Extending a lower bound as orbitals are added: two Si–H σ bonds and one lone pair of the molecule C#C[SiH2]N

The molecule C₂H₅NSi (SMILES C#C[SiH2]N, with its heavy atoms numbered from the left). Bond lengths in Å: Si–H6, Si–H7 1.46. We keep 6 electrons in 5 localized RHF/6-31G orbitals, and freeze the other 32. Filled in the mean field: 1 = σ(Si–H6), 2 = σ(Si–H7), 3 = sp(N). Empty: 4 = σ*(Si–H6), 5 = σ*(Si–H7).

Let a_p and b_p remove an up and a down electron from orbital p, and E_pq = a_p†a_q + b_p†b_q. Then H = Σ h_pq E_pq + ½ Σ (pq|rs) (E_pq E_rs − δ_qr E_ps) is defined by these rounded integrals, with h_pq = h_qp and (pq|rs) = (qp|rs) = (rs|pq). Any others are set to zero. That can drop small repulsion integrals. With that and the rounding, this H is only a model of the active space. Energies are in millihartree.
h11 = −2114, h22 = −2114, h33 = −1962, h44 = −1471, h55 = −1471, h12 = −84, h13 = −20, h14 = −54, h15 = −45, h23 = −20, h24 = −45, h25 = −54, h34 = 6, h35 = 6, h45 = −73
(11|11) = 574, (11|22) = 268, (11|33) = 223, (11|44) = 505, (11|55) = 289, (22|22) = 574, (22|33) = 223, (22|44) = 289, (22|55) = 505, (33|33) = 640, (33|44) = 245, (33|55) = 245, (44|44) = 484, (44|55) = 305, (55|55) = 484
(12|12) = 7, (14|14) = 124, (15|15) = 16, (24|24) = 16, (25|25) = 124, (34|34) = 5, (35|35) = 5, (45|45) = 18
(11|12) = 7, (11|13) = −8, (11|14) = −83, (11|15) = −4, (11|23) = 4, (11|24) = 32, (11|25) = 46, (11|34) = 9, (11|35) = 6, (11|45) = 18, (22|12) = 7, (22|13) = 4, (22|14) = 46, (22|15) = 32, (22|23) = −8, (22|24) = −4, (22|25) = −83, (22|34) = 6, (22|35) = 9, (22|45) = 18, (33|13) = 5, (33|14) = 27, (33|15) = −3, (33|23) = 5, (33|24) = −3, (33|25) = 27, (33|34) = −29, (33|35) = −29, (33|45) = −6, (44|12) = 5, (44|13) = −6, (44|14) = −70, (44|15) = −3, (44|23) = 3, (44|24) = 23, (44|25) = 46, (44|34) = 7, (44|35) = 4, (44|45) = 11, (55|12) = 5, (55|13) = 3, (55|14) = 46, (55|15) = 23, (55|23) = −6, (55|24) = −3, (55|25) = −70, (55|34) = 4, (55|35) = 7, (55|45) = 11
(12|14) = 10, (12|15) = 9, (12|24) = 9, (12|25) = 10, (12|45) = 9, (13|14) = 6, (14|15) = 9, (14|24) = −6, (14|25) = 10, (14|34) = −5, (14|45) = −5, (15|24) = 8, (15|25) = −6, (15|45) = 14, (23|25) = 6, (24|25) = 9, (24|45) = 14, (25|35) = −5, (25|45) = −5

We have numbered the empty orbitals roughly in order of falling occupation, from a preliminary diagonalization of the whole active space. We begin with orbitals 1 to 4, dropping every term of H that has another, and then bring back orbital 5. H, E₀, the operators and the sums over orbitals always refer to the orbitals kept so far.

E₀ is the lowest energy of this finite-basis H for 6 electrons with total spin 0. ⟨H⟩ is linear in the moments γ_pq = ⟨E_pq⟩ and Γ(pq|rs) = ⟨E_pq E_rs⟩ − δ_qr γ_ps, the spin-free one- and two-electron reduced density matrices (RDMs). As H is real, we can take the state to be real, with γ_pq = γ_qp and Γ(pq|rs) = Γ(rs|pq) = Γ(qp|sr). Minimizing ⟨H⟩ over all values of the moments that meet a chosen set of necessary conditions is a semidefinite program, and gives a lower bound (the variational 2-RDM method, or bootstrap).

Our operators are the excitations E_pq, the triplet excitations M_pq = √6 b_p†a_q, the singlet pairs S_pq = b_q a_p + b_p a_q, the triplet pairs T_pq = √6 a_q a_p, the hole pairs S† and T†, and c_p = √2 a_p and c†. The square roots only clear fractions. Averaging a state over all directions of its spin leaves γ and Γ unchanged, so we always do so, for trial states too. Then γ and Γ determine the averages of our operators' products. Normal ordering gives
⟨E_pq†E_rs⟩ = δ_pr γ_qs + Γ(qp|rs)
⟨M_pq†M_rs⟩ = 3δ_pr γ_qs − Γ(qp|rs) − 2Γ(qs|rp)
⟨S_pq†S_rs⟩ = Γ(pr|qs) + Γ(ps|qr)
For holes, add 2δ_pq w_rs + 2δ_rs w_pq − δ_ps w_rq − δ_rq w_ps to each Γ(pq|rs), where w = δ − γ.

The N-representability conditions that we impose are:
- Sum rules, two for the number of electrons and one for the total spin: Σ γ_pp = 6, Σ_r Γ(pq|rr) = 5γ_pq and Σ_r Γ(pr|rq) = −γ_pq.
- Box bounds: 0 ≤ γ_pp ≤ 2, 0 ≤ Γ(pp|qq) ≤ 4, and any other γ is within ±1 and Γ within ±2.
- ⟨A†A⟩ ≥ 0 for each single operator A above.
- The square O†O has ⟨O†O⟩ ≥ 0 for every real combination O of the operators in a chosen basis, so that their moment matrix ⟨A†B⟩ is positive semidefinite. It has a block for each type of operator, and the constant 1 counts as type E. Complete blocks give the P (S, T), Q (S†, T†) and G (E, M) conditions. With only two holes, as at the start, Q alone would already be exact.

This H is small enough to diagonalize, so we do that first. To make a trial state, we take the main kets of the exact lowest state, and optimize and round their amplitudes. This trial state, which we don't normalize, gives an upper bound. In its kets, pq creates the singlet pair a_p†b_q† + a_q†b_p†, and pp creates a_p†b_p†.
ψ = 500|11 22 33⟩ − 46|22 33 44⟩ − 4|11 33 44⟩ − 4|12 33 44⟩ − 2|13 22 44⟩ − |11 22 44⟩
Its energy is U ≈ −7761.775, and its correlation energy, counted from its first ket, is 11.8. The orbitals hold 1.98, 2.00, 2.00 and 0.02 electrons. By the gap we mean U minus the lower bound, and by a gain or loss a rise or fall of the lower bound. We also solve with complete blocks beforehand, and use that bound and E₀ to judge our progress and decide when to stop.

We start with the operators that come nearest to annihilating ψ, those whose ⟨A†A⟩ in ψ is under 0.3 times its average over all states with this number and spin:
Block E: all but the constant, E11, E22, E33, E41, E42 and E43
Block M: all but M41, M42 and M43
Block S: S14, S24, S34, S44
Block S†: all but S44†
Block T: T14, T24, T34
Block c: c4
Block c†: all but c4†
The bound is then −8088.

At each step we look for single operators or small groups that would rule out the current minimizer, and shortlist them, mainly by cheap estimates that use ψ. We try each candidate by solving again, and keep the one that raises the bound most per operator. Those that we show or work through are picked afterwards: the winner, and a sample that favours large gains and violations. Choices are made before rounding, and ties or very near ties are broken arbitrarily. Gains, losses and computed bounds follow from the rounded gaps, so a very small gain or loss shows as zero. Moments, matrix entries, weights and other diagnostics are each rounded from unrounded values, so they can disagree in the last digits, or show as zero when small. Numbers are computed in floating point unless they are called proved. Proved bounds are rounded outwards, and the windows between them come from the printed numbers, as do percentages. By the minimizer we mean the optimal moments, taken near their analytic centre if they aren't unique.

The dual solution is a certificate: it writes ⟨H⟩ as the bound plus nonnegative terms, such as weighted squares. A term's slack is its value in ψ, so the slacks add up to the gap and show where the bound, or ψ, falls short. In a tight certificate, an operator's square can therefore have a large weight only if the operator nearly annihilates ψ. A certificate's split into squares isn't unique, so squares that we quote in different places can come from different splits.

Step 1. The gap is 326. We try 28 candidates, and show 12.
Terms with most slack, taking at most one from each block: 124(2 + Γ(14|14)) has 225.
(a) The minimizer has Γ(14|24) = 2 (0.02 in ψ; coefficient −12 in ⟨H⟩, counting every term with this moment) and Γ(14|14) = −2 (−0.18 in ψ; coefficient 124 in ⟨H⟩). For A = S11†, B = S12† and C = S44†,
⟨A†A⟩ = 4 − 4γ11 + 2Γ(11|11) = 0
⟨A†B⟩ = −2γ12 + 2Γ(11|12) = 0, ⟨B†B⟩ = 2 − γ11 − γ22 + Γ(11|22) + Γ(12|21) = 0
⟨A†C⟩ = 2Γ(14|14) = −4, ⟨B†C⟩ = 2Γ(14|24) = 4, ⟨C†C⟩ = 4 − 4γ44 + 2Γ(44|44) = 4
So O = A − B + C has ⟨O†O⟩ = −12, against 3.2 in ψ.
Adding S44† would constrain Γ(14|14), Γ(24|24), Γ(14|24), Γ(14|34) and 3 more, whose box-bound terms have slack 225 + 32 + 24 + 20 + 11 = 312. It gains 326.
(b) The minimizer has Γ(14|24) = 2 (0.02 in ψ; coefficient −12 in ⟨H⟩) and Γ(14|14) = −2 (−0.18 in ψ; coefficient 124 in ⟨H⟩). For A = M14, B = M24 and C = M41,
⟨A†A⟩ = 3γ44 − 2Γ(11|44) − Γ(14|41) = 0
⟨A†B⟩ = −2Γ(12|44) − Γ(14|42) = 0, ⟨B†B⟩ = 3γ44 − 2Γ(22|44) − Γ(24|42) = 0
⟨A†C⟩ = −3Γ(14|14) = 6, ⟨B†C⟩ = −3Γ(14|24) = −6, ⟨C†C⟩ = 3γ11 − 2Γ(11|44) − Γ(14|41) = 6
So O = A − B − C has ⟨O†O⟩ = −18, against 4.8 in ψ.
Adding M41 would constrain Γ(14|14), Γ(14|24), Γ(14|34), Γ(11|34) and Γ(11|24), whose box-bound terms have slack 225 + 24 + 20 + 1 + 1 = 271. It gains 284.
(c) The minimizer has Γ(14|14) = −2 (−0.18 in ψ; coefficient 124 in ⟨H⟩), γ11 = 2, γ44 = 0 and Γ(14|41) = 0. For O = E14 + 0.6 E41,
⟨O†O⟩ = [γ44 + Γ(14|41)] + 0.36[γ11 + Γ(14|41)] + 1.2Γ(14|14) = 0.00 + 0.72 − 2.40 = −1.68, against 0.51 in ψ.
Adding E41 would constrain Γ(14|14), Γ(14|24) and Γ(14|34), whose box-bound terms have slack 225 + 24 + 20 = 269. It gains 275.
Gains from other candidates: E33 → 4; E43 → 34; M43 → 34; S11 → 235; S12, S13 and S22 → 79; S33 → 12; T12 and T13 → 4; T13 → 2; T23 → 4.
We keep S44†, which puts a singlet pair into σ*(Si–H6). To see why S11† and S44† go together, note that S11†|22 33 44⟩ = S44†|11 22 33⟩. These kets have amplitudes −46 and 500 in ψ, so they cancel in S11† + 0.092 S44†. Its square averages to 0 in ψ, against 0.034 for S11† alone. The new certificate has S44† in the square of S11† + 0.13 S22† − 0.1 S12† + 0.1 S44† + …, with weight 326, and its cross terms with S44† supply all of the coefficient 124 of Γ(14|14) in ⟨H⟩.

With 1 operator added, the gap is 0.017. We stop here, and accept this gap against the 0.017 that complete blocks would leave. We try removing each operator in turn, and drop 21 that add little. We keep these, with a gap of 0.018:
Complete blocks: S†
Block E: all but the constant, E11, E22, E33, E41, E42 and E43
Block M: M12, M21, M34

The sum-of-squares certificate for the conditions that we chose, rounded to rational numbers and verified in exact arithmetic, proves E₀ ≥ −7761.793.

With the trial state, we have proved −7761.793 ≤ E₀ ≤ −7761.774, a window of 0.019, or 0.16% of ψ's correlation energy. Our earlier diagonalization gave E₀ ≈ −7761.792, so the lower bound is off by 0.001 and the upper by 0.018.

Now bring back orbital 5, σ*(Si–H7). That can lower E₀, so the last lower bound need not hold.

As before, we first diagonalize H, solve with complete blocks, and make a trial state:
ψ = 500|11 22 33⟩ − 46|11 33 55⟩ − 46|22 33 44⟩ − 4|11 33 44⟩ − 4|11 33 45⟩ − 4|12 33 44⟩ − 4|12 33 55⟩ − 4|22 33 45⟩ − 4|22 33 55⟩ + 4|33 44 55⟩ + 3|12 33 45⟩ − 2|11 23 55⟩ − 2|13 22 44⟩
Its energy is U ≈ −7774.130, and its correlation energy, counted from its first ket, is 24. The orbitals hold 1.98, 1.98, 2.00, 0.02 and 0.02 electrons.

With the basis that we have, the bound is −10643.

No operator in the basis acts on the new orbital yet. So for as long as box bounds account for over 30% of the gap, we try whole classes of operators that do, and keep the class that gains most per operator if it closes at least a fifth of the gap. The gap is 2869.
Terms with most slack: 188(2 − Γ(22|25)) has 375; 162(2 − Γ(25|55)) has 323.
The off-diagonal moments that lower the minimizer's energy most, relative to ψ, are Γ(22|25) = 2 (0.00 in ψ; coefficient −166 in ⟨H⟩), Γ(25|55) = 2 (0.00 in ψ; coefficient −140 in ⟨H⟩), Γ(25|25) = −2 (−0.18 in ψ; coefficient 124 in ⟨H⟩) and Γ(11|25) = −2 (0.00 in ψ; coefficient 92 in ⟨H⟩).
add | gain
E15, E25, E35, E45 | 1112
E15, E25, E35, E45, E51, E52, E53, E54, E55 | 2473
E51, E52, E53, E54 | 949
M15, M25, M35, M45 | 594
M15, M25, M35, M45, M51, M52, M53, M54, M55 | 1618
M51, M52, M53, M54 | 442
S15, S25, S35, S45, S55 | 456
S15†, S25†, S35†, S45†, S55† | 2558
T15, T25, T35, T45 | 1
T15†, T25†, T35†, T45† | 0
We keep S15†, S25†, S35†, S45† and S55†.

The gap is 311.
Slack in each block or other part of the certificate, leaving out any that rounds to zero: box bounds 228, single operators 1, E 6, S† 76.
Terms with most slack: 40(2 − Γ(12|25)) has 80; 30(2 − Γ(33|45)) has 60; the square of S24† + 0.81 S11† − 0.71 S25† + 0.66 S22† + … with weight 24 has 43.
Off the diagonal, the energy is lowered most by Γ(11|25) = −1.98 (0.00 in ψ; coefficient 92 in ⟨H⟩), Γ(15|22) = −1.86 (0.00 in ψ; coefficient 64 in ⟨H⟩), γ45 = 0.34 (0.00 in ψ; coefficient −146 in ⟨H⟩) and Γ(14|25) = −2 (−0.01 in ψ; coefficient 20 in ⟨H⟩).
add | gain
E15, E25, E35, E45 | 240
E15, E25, E35, E45, E51, E52, E53, E54, E55 | 301
E51, E52, E53, E54 | 155
M15, M25, M35, M45 | 120
M15, M25, M35, M45, M51, M52, M53, M54, M55 | 236
M51, M52, M53, M54 | 38
S15, S25, S35, S45, S55 | 40
T15, T25, T35, T45 | 3
T15†, T25†, T35†, T45† | 0
We keep E15, E25, E35 and E45.

In tables, O combines the new operators, and perhaps some already in the basis, so that its square has a negative average at the minimizer.

Step 1. The gap is 71.2. We try 37 candidates, and show 7.
Off the diagonal, the energy is lowered most by Γ(14|25) = −2 (−0.01 in ψ; coefficient 20 in ⟨H⟩), Γ(45|45) = −1.65 (0.00 in ψ; coefficient 18 in ⟨H⟩), Γ(25|55) = 0.17 (0.00 in ψ; coefficient −140 in ⟨H⟩) and Γ(22|25) = 0.13 (0.00 in ψ; coefficient −166 in ⟨H⟩).
add | O | ⟨O†O⟩ | in ψ | gain
E42 | E15 − 0.6 E42 | −1.6 | 0.72 | 9.0
E51 | E24 − 0.6 E51 | −1.6 | 0.72 | 9.3
E54 | E45 + E54 | −3.1 | 0.04 | 36.9
M45, M54 | M45 − M54 | −10 | 0.1 | 18.2
S25, S55 | S25 − S55 | −0.69 | 0.035 | 21.8
S44, S55 | S44 + S55 | −6.6 | 0.08 | 18.2
T12†, T45† | T12† + 0.5 T45† | −2.5 | 1.5 | 6.5
We keep E54, which moves an electron from σ*(Si–H6) to σ*(Si–H7). Since E54 takes an electron from the nearly empty σ*(Si–H6), it nearly annihilates ψ, and its square averages to only 0.018 there. The new certificate has E54 in the square of E24 − 0.47 E14 + 0.44 E54 + 0.12 E45 + …, with weight 123, and its cross terms with E54 supply 13 of the coefficient 18 of Γ(45|45) in ⟨H⟩.

Step 2. The gap is 34.3. We try 22 candidates, and show 6.
Terms with most slack: 4.0(2 − Γ(15|24)) has 8; the square of S22† + 0.81 S11† − 0.41 S12† − 0.25 S15† + … with weight 89 has 7.
add | O | ⟨O†O⟩ | in ψ | gain
E41 | E25 + 0.6 E41 | −1.6 | 0.72 | 16.9
E51 | E24 − 0.6 E51 | −1.7 | 0.72 | 8.6
E52 | E14 + 0.6 E52 | −1.6 | 0.72 | 14.6
E55 | E55 + 0.9 E14 − 0.7 E44 | −0.31 | 0.065 | 13.1
T12, T45 | T45 + 0.5 T12 | −2.5 | 1.5 | 6.6
T12†, T45† | T12† + 0.5 T45† | −2.5 | 1.5 | 6.6
We keep E41, which moves an electron from σ(Si–H6) to σ*(Si–H6). Note that E14|22 33 44⟩ = E41|11 22 33⟩. These kets have amplitudes −46 and 500 in ψ, so they cancel in E14 + 0.092 E41. Its square averages to 0.00036 in ψ, against 0.017 for E14 alone. The new certificate has E41 in the square of E14 − 0.51 E44 − 0.37 E24 + 0.17 E41 + …, with weight 152.

Step 3. The gap is 17.36. We try 22 candidates, and show 9.
Terms with most slack: the square of E14 − 0.86 E44 + 0.5 E21 − 0.44 E25 + … with weight 102 has 4.3; the square of S22† + 0.29 S11† − 0.24 S12† + 0.18 S55† + … with weight 154 has 4.2.
Off the diagonal, the energy is lowered most by Γ(25|25) = −0.30 (−0.18 in ψ; coefficient 124 in ⟨H⟩), Γ(22|25) = 0.07 (0.00 in ψ; coefficient −166 in ⟨H⟩) and Γ(11|14) = 0.07 (0.00 in ψ; coefficient −166 in ⟨H⟩).
add | O | ⟨O†O⟩ | in ψ | gain
E22 | E14 + 0.9 E25 + 0.2 E41 − 0.1 E22 | −0.016 | 0.076 | 0.97
E51 | E25 − 0.8 E21 + 0.7 E44 − 0.1 E51 | −0.014 | 0.059 | 1.12
E52 | E25 + 0.5 E44 + 0.2 E52 | −0.044 | 0.032 | 5.21
E55 | E25 − E55 + 0.8 E44 | −0.18 | 0.073 | 7.14
M15, M45 | M15 − M45 | −0.36 | 0.053 | 3.44
M22 | M22 − 0.4 M21 | −0.021 | 0.0061 | 0.30
M24, M54 | M54 − 0.9 M24 | −0.19 | 0.053 | 2.63
M45 | M45 − 0.2 M12 | −0.0053 | 0.053 | 0.11
S22, S55 | S55 + 0.2 S22 | −0.085 | 0.047 | 3.14
We keep E55, which counts the electrons in σ*(Si–H7).

Step 4. The gap is 10.22. We try 23 candidates, and show 12.
(a) The minimizer has Γ(44|55) = 0.04 (0.00 in ψ) and Γ(14|52) = 0.014 (0.002 in ψ; coefficient 20 in ⟨H⟩). For A = M54, B = M21 and C = M12,
⟨A†A⟩ = 3γ44 − 2Γ(44|55) − Γ(45|54) = 0.016
⟨A†B⟩ = −Γ(12|54) − 2Γ(14|52) = −0.022, ⟨B†B⟩ = 3γ11 − 2Γ(11|22) − Γ(12|21) = 0.042
⟨A†C⟩ = −Γ(12|45) − 2Γ(15|42) = −0.008, ⟨B†C⟩ = −3Γ(12|12) = −0.034, ⟨C†C⟩ = 3γ22 − 2Γ(11|22) − Γ(12|21) = 0.047
So O = A + 0.9B + 0.7C has ⟨O†O⟩ = −0.021, against 0.11 in ψ.
Adding M54 gains 0.02.
(b) The minimizer has Γ(14|25) = −0.16 (−0.01 in ψ; coefficient 20 in ⟨H⟩). For A = E14, B = E25, C = E41 and D = E52,
⟨A†A⟩ = γ44 + Γ(14|41) = 0.034
⟨A†B⟩ = Γ(14|52) = 0.014, ⟨B†B⟩ = γ55 + Γ(25|52) = 0.032
⟨A†C⟩ = Γ(14|14) = −0.25, ⟨B†C⟩ = Γ(14|25) = −0.16, ⟨C†C⟩ = γ11 + Γ(14|41) = 1.97
⟨A†D⟩ = Γ(14|25) = −0.16, ⟨B†D⟩ = Γ(25|25) = −0.25, ⟨C†D⟩ = Γ(14|52) = 0.01, ⟨D†D⟩ = γ22 + Γ(25|52) = 1.97
So O = A + B + 0.2C + 0.2D has ⟨O†O⟩ = −0.076, against 0.041 in ψ.
Adding E52 gains 2.73.
Gains from other candidates: E33 → 0.15; E51 → 0.37; M15, M45 and M54 → 0.29; M22 → 0.83; M45 → 0.03; M45 and M54 → 0.24; S22, S25 and S55 → 3.19; T14, T24 and T25 → 0.62; T14†, T15† and T25† → 0.69; T14†, T24† and T25† → 0.95.
We keep E52, which moves an electron from σ(Si–H7) to σ*(Si–H7). Note that E25|11 33 55⟩ = E52|11 22 33⟩. These kets have amplitudes −46 and 500 in ψ, so they cancel in E25 + 0.092 E52. Its square averages to 0.00036 in ψ, against 0.017 for E25 alone. The new certificate has E52 in the square of E25 + 0.39 E32 − 0.38 E55 + 0.13 E52 + …, with weight 143, and its cross terms with E52 supply 37 of the coefficient 124 of Γ(25|25) in ⟨H⟩.

Step 5. The gap is 7.49. We try 22 candidates, and show 10.
Slack by part: single operators 0.3, E 4.8, S† 2.4.
Off the diagonal, the energy is lowered most by Γ(14|14) = −0.23 (−0.18 in ψ; coefficient 124 in ⟨H⟩), Γ(25|25) = −0.23 (−0.18 in ψ; coefficient 124 in ⟨H⟩) and Γ(11|14) = 0.024 (0.000 in ψ; coefficient −166 in ⟨H⟩).
add | O | ⟨O†O⟩ | in ψ | gain
1 | E25 − 0.5 E24 − 0.16 E54 + 0.11 E52 + 0.03 E41 − 0.03 | −0.00037 | 0.0035 | 0.08
E11, E22 | E44 − E55 + 0.6 E11 − 0.6 E22 | −0.044 | 0.013 | 3.02
E42 | E14 − 0.5 E15 − 0.2 E25 + 0.1 E41 − 0.05 E42 | −0.0030 | 0.0034 | 0.47
E51 | E25 − 0.5 E24 − 0.2 E14 + 0.1 E52 − 0.05 E51 | −0.0030 | 0.0034 | 0.47
M45 | M45 + 0.5 M12 + 0.4 M21 | −0.011 | 0.068 | 0.04
S11, S25, S44 | S44 + 0.6 S25 + 0.1 S11 | −0.057 | 0.0013 | 1.22
S14, S22, S55 | S55 + 0.6 S14 + 0.1 S22 | −0.057 | 0.0013 | 1.22
S22, S55 | S55 + 0.1 S22 | −0.025 | 0.0011 | 0.87
T14, T15, T25 | T25 + 0.9 T14 − 0.4 T15 | −0.032 | 0.0048 | 0.65
T14†, T24†, T25† | T14† + 0.9 T25† + 0.4 T24† | −0.033 | 0.0046 | 0.71
We keep E11 and E22. The sum E11 + E44 counts the electrons in σ(Si–H6) and σ*(Si–H6) together, and that number fluctuates much less than its parts: its variance is 0.0010 in ψ, against 0.034 for E11 alone. The new certificate has E11 in the square of E11 − E22 + 0.92 E44 − 0.92 E55 + …, with weight 65.

Steps 6 to 10, showing only what we keep:
step | gap | add | O | ⟨O†O⟩ | in ψ | gain
6 | 4.47 | E42 | E15 + 0.4 E54 + 0.1 E42 | −0.0092 | 0.021 | 0.70
7 | 3.77 | M14, M25, M41, M52 | M14 + M25 − 0.1 M41 − 0.1 M52 | −0.12 | <0.001 | 1.72
8 | 2.047 | M22 | M22 − 0.3 M21 | −0.0034 | 0.0034 | 0.185
9 | 1.862 | E51 | E25 − 0.7 E15 − 0.2 E21 − 0.2 E54 + 0.11 E52 − 0.02 E51 | −0.00057 | 0.0017 | 0.101
10 | 1.761 | M23 | M22 − 0.2 M23 + 0.1 M12 | −0.0013 | 0.0022 | 0.097

With 23 operators added, the gap is 1.664. We stop here to keep the program small. We try removing each operator in turn, and drop E13, E23 and M34, which add little. The gap is then 1.710.

The sum-of-squares certificate for the conditions that we chose, rounded to rational numbers and verified in exact arithmetic, proves E₀ ≥ −7775.840. These are some of its main squares:
weight | operator | slack
208 | E14 − 0.25 E44 − 0.24 E11 + 0.24 E55 + … | 0.08
185 | S22† + 0.1 S55† − 0.08 S23† + 0.05 S15† + … | 0.10
177 | S11† + 0.1 S44† − 0.05 S14† − 0.04 S34† + … | 0.09
127 | E25 + 0.44 E44 − 0.44 E55 − 0.43 E22 + … | 0.09
42 | M25 + 0.31 M14 − 0.1 M52 − 0.05 M12 + … | 0.07
The sum E11 + E44 counts the electrons in σ(Si–H6) and σ*(Si–H6) together, and that number fluctuates much less than its parts: its variance is 0.0010 in ψ, against 0.034 for E44 alone.

With the trial state, we have proved −7775.840 ≤ E₀ ≤ −7774.129, a window of 1.711, or 7.1% of ψ's correlation energy. Our earlier diagonalization gave E₀ ≈ −7774.221, so the lower bound is off by 1.619 and the upper by 0.092.

Here is a summary, with the gaps that complete blocks would leave, alone and with the T1 and T2 conditions (⟨O†O + OO†⟩ ≥ 0 for every cubic O):
orbitals | operators kept | gap | with P, Q and G | with T1 and T2 too
4 | 23 | 0.018 | 0.017 | 0.017
5 | 43 | 1.710 | 0.558 | 0.091